Saturation field of competing exchange on the bilayer Union Jack lattice, J = (1, 1, −3, 1)

Spins 1/2 sit on the infinite bilayer Union Jack lattice. Its 2D cell has four sites (A1, A2, B1, B2), and A1(1,0) is A1 shifted by (1,0) cells. Each cell's 14 bonds form four symmetry classes:
class 1, J₁ = 1: A1–A1(1,0), A1–A1(0,1), A2–A2(1,0), A2–A2(0,1) (in a layer, making separate nets)
class 2, J₂ = 1: A1–B1, A1–B1(−1,0), A1–B1(0,−1), A1–B1(−1,−1), A2–B2, A2–B2(−1,0), A2–B2(0,−1), A2–B2(−1,−1) (in a layer, making separate nets)
class 3, J₃ = −3: A1–A2 (rungs, making dimers)
class 4, J₄ = 1: B1–B2 (rungs, making dimers)
H = Σ J Sᵢ·Sⱼ − h Σ Sᶻᵢ counts each bond once, with ħ = 1. Bound h*, the least h at which the fully polarized state is a ground state.

Bounds are rounded outwards (lower ones down, upper ones up), and a tiny safety margin can shift even round values. Gaps come from the printed bounds.

Let p₁, p₂, p₃, p₄ average the singlet projector Π = 1/4 − S·S by class, and n average ν = 1/2 − Sᶻ. A cell's energy exceeds the polarized state's by −4p₁ − 8p₂ + 3p₃ − p₄ + 4hn. Since 0 ≤ Πᵢⱼ ≤ νᵢ + νⱼ, and the antiferromagnetic couplings sum to 8 at A1 and 5 at B1, h* ≤ 8.

Give a magnon, or one flipped spin, the amplitudes u = 1, 1, 0, 0 on A1, A2, B1, B2, changing sign with each step along the first or second axis. A bond's Π is then (Δu)²/2, and by class Σ(Δu)² is 4 × 2² = 16, 8 × 1² = 8, 0 and 0. So h* ≥ (16 + 8)/(2 × 2) = 6.

A search for compact bound states of two, three or four magnons found none that beats one magnon.

Spread the coefficients of −4p₁ − 8p₂ + 3p₃ − p₄ + 4hn over a cluster to make an operator W, perhaps with added terms whose weights cancel over equivalent places. If W ≥ 0, then summing its symmetry copies shows that no state lies below the polarized one, so h* ≤ h. Here is one of 7 clusters tried with tuned weights, the best trade-off of bound and simplicity in its size range:
I, a triangle with three of its 14 neighbours: A1, B1, A1(0,1), B2, A2, A2(0,1)
The table has the best h at which a search by Newton's method certified each, to 0.001, with the number of free weights in brackets.
cluster | sites | equal weights | tuned weights | added pair terms | added three-site terms | gap relative to 6.000 | seconds
I | 6 | 6.001 | none free | none free | none free | 0.017% | 0.5

At h = 6.01, number the sites of I from 1 to 6 and share out these weights evenly:
Π, class 1, total −4: −4 over 1–3, 5–6
Π, class 2, total −8: −8 over 1–2, 2–3, 4–5, 4–6
Π, class 3, total 3: 3 over 1–5, 3–6
Π, class 4, total −1: −1 over 2–4
ν, A sites, total 12.02: 12.02 over 1, 3, 5, 6
ν, B sites, total 12.02: 12.02 over 2, 4
With 1 to 6 flipped spins, W's lowest levels are 0.0050, 0.45, 3.6, 7.2, 15, 24. Interval Cholesky factorization proves W ≥ 0.0049 outside the polarized state, where it vanishes, so h* ≤ 6.01. The table's 6.001 comes from a separate certificate at that h, with equal weights.

The best upper bound is the table's entry for I with equal weights, whose certificate isn't printed. So 6.000 ≤ h* ≤ 6.001. The two sides are only 0.001 apart.